Anticommutation bounds for the XYZ model on a 10-site fragment of the face-centred cubic lattice

With Pauli matrices X, Y, Z on 10 sites, H is the sum of
2XᵢXⱼ + 3YᵢYⱼ − 4ZᵢZⱼ on i–j = 1–3, 1–4, 2–4, 2–5, 4–5, 4–7, 6–7, 6–9, 7–9, 7–10, 8–10
Bound its lowest eigenvalue E₀.

Bounds, including those on the stars' eigenvalues, are rounded outwards (lower ones down, upper ones up). Percentages come from the printed bounds.

The 33 terms alone give E₀ ≥ −11×2 − 11×3 − 11×4 = −99. If strings P anticommute in pairs, (Σ cP)² = Σ c². Split H into such groups, and add up their minima:
  3Y₁Y₃ − 4Z₁Z₄ ≥ −5
  −4Z₁Z₃ + 3Y₁Y₄ ≥ −5
  2X₁X₄ + 3Y₂Y₄ − 4Z₄Z₇ ≥ −√29
  2X₂X₄ − 4Z₂Z₅ + 3Y₄Y₅ ≥ −√29
  −4Z₂Z₄ + 3Y₂Y₅ + 2X₄X₅ ≥ −√29
  2X₂X₅ − 4Z₄Z₅ ≥ −√20
  2X₄X₇ + 3Y₆Y₇ − 4Z₇Z₁₀ ≥ −√29
  3Y₄Y₇ − 4Z₇Z₉ + 2X₇X₁₀ ≥ −√29
  2X₆X₇ − 4Z₆Z₉ + 3Y₇Y₉ ≥ −√29
  −4Z₆Z₇ + 3Y₆Y₉ + 2X₇X₉ ≥ −√29
  3Y₇Y₁₀ − 4Z₈Z₁₀ ≥ −5
  the 4 terms left, one by one, ≥ −9
So E₀ ≥ −3×2 − 3×5 − 7×√29 − √20 − 3 ≥ −66.169.

Halving some terms between two groups does better:
  2X₁X₃ − 2Z₁Z₄ ≥ −√8
  3Y₁Y₃ − 2Z₁Z₄ ≥ −√13
  −4Z₁Z₃ + 3Y₁Y₄ ≥ −5
  X₁X₄ − 2Z₂Z₄ + 1.5Y₄Y₇ ≥ −√7.25
  X₁X₄ + 1.5Y₄Y₅ − 2Z₄Z₇ ≥ −√7.25
  2X₂X₄ + 3Y₂Y₅ − 4Z₄Z₅ ≥ −√29
  3Y₂Y₄ − 4Z₂Z₅ + 2X₄X₅ ≥ −√29
  −2Z₂Z₄ + 2X₂X₅ + 1.5Y₄Y₅ ≥ −√10.25
  2X₄X₇ − 2Z₆Z₇ + 1.5Y₇Y₁₀ ≥ −√10.25
  1.5Y₄Y₇ − 2Z₇Z₉ + X₇X₁₀ ≥ −√7.25
  −2Z₄Z₇ + 1.5Y₇Y₉ + X₇X₁₀ ≥ −√7.25
  2X₆X₇ + 3Y₆Y₉ − 2Z₇Z₉ ≥ −√17
  3Y₆Y₇ − 4Z₆Z₉ + 2X₇X₉ ≥ −√29
  −2Z₆Z₇ + 2X₆X₉ + 1.5Y₇Y₉ ≥ −√10.25
  1.5Y₇Y₁₀ − 4Z₈Z₁₀ ≥ −√18.25
  −2Z₇Z₁₀ + 2X₈X₁₀ ≥ −√8
  −2Z₇Z₁₀ + 3Y₈Y₁₀ ≥ −√13
So E₀ ≥ −2×√8 − 2×√13 − 5 − 4×√7.25 − 3×√29 − 3×√10.25 − √17 − √18.25 ≥ −62.794.

Or split H into stars, each with half of each of one site's bonds. Their lowest eigenvalues are at least −4.188 for {1,2,5,6,9,10}, −2.501 for {3,8} and −8.14 for {4,7}, so E₀ ≥ −46.41.

From above, take a stabilizer state with Z₁Z₃ = Z₁Z₄ = Z₂Z₄ = Z₂Z₅ = Z₄Z₇ = Z₆Z₇ = Z₆Z₉ = Z₇Z₁₀ = Z₈Z₁₀ = +1. Then Z₄Z₅ = Z₂Z₄·Z₂Z₅ = +1 and Z₇Z₉ = Z₆Z₇·Z₆Z₉ = +1. The other 22 terms average 0, as each anticommutes with one of these (X₁X₃ with Z₁Z₄, Y₁Y₃ with Z₁Z₄, X₁X₄ with Z₁Z₃, Y₁Y₄ with Z₁Z₃, X₂X₄ with Z₁Z₄, Y₂Y₄ with Z₁Z₄, X₂X₅ with Z₂Z₄, Y₂Y₅ with Z₂Z₄, …). So E₀ ≤ −11×4 = −44.

Diagonalization certifies −44.56408 ≤ E₀ ≤ −44.56407. Relative to that upper bound, the groups are 41% off, the stars 4.1% and the stabilizer state 1.3%. A moment bound minimizes ⟨H⟩ requiring only ⟨O†O⟩ ≥ 0, for O in the span of 1 and:
  the 30 single Paulis (51 moments after symmetry): E₀ ≥ −84.001, 88% off
  the 33 terms, knowing only which anticommute (Lovász): E₀ ≥ −62.052, 39% off
  the terms, with their true products (150 moments): E₀ ≥ −44.785, 0.50% off
  + all strings on a site or bond (300 moments, 0.1 s): E₀ ≥ −44.665, 0.23% off
  + products of touching terms (768 moments, 1 s): E₀ ≥ −44.5661, 0.0046% off
  + products of any two terms (2901 moments, 60 s): E₀ ≥ −44.5641, <0.001% off

Uncertified means of each type of term:
term | Lovász | last relaxation | a ground state
XX | −0.485 | 0.100 | 0.100
YY | −0.590 | −0.103 | −0.103
ZZ | 0.726 | 0.985 | 0.985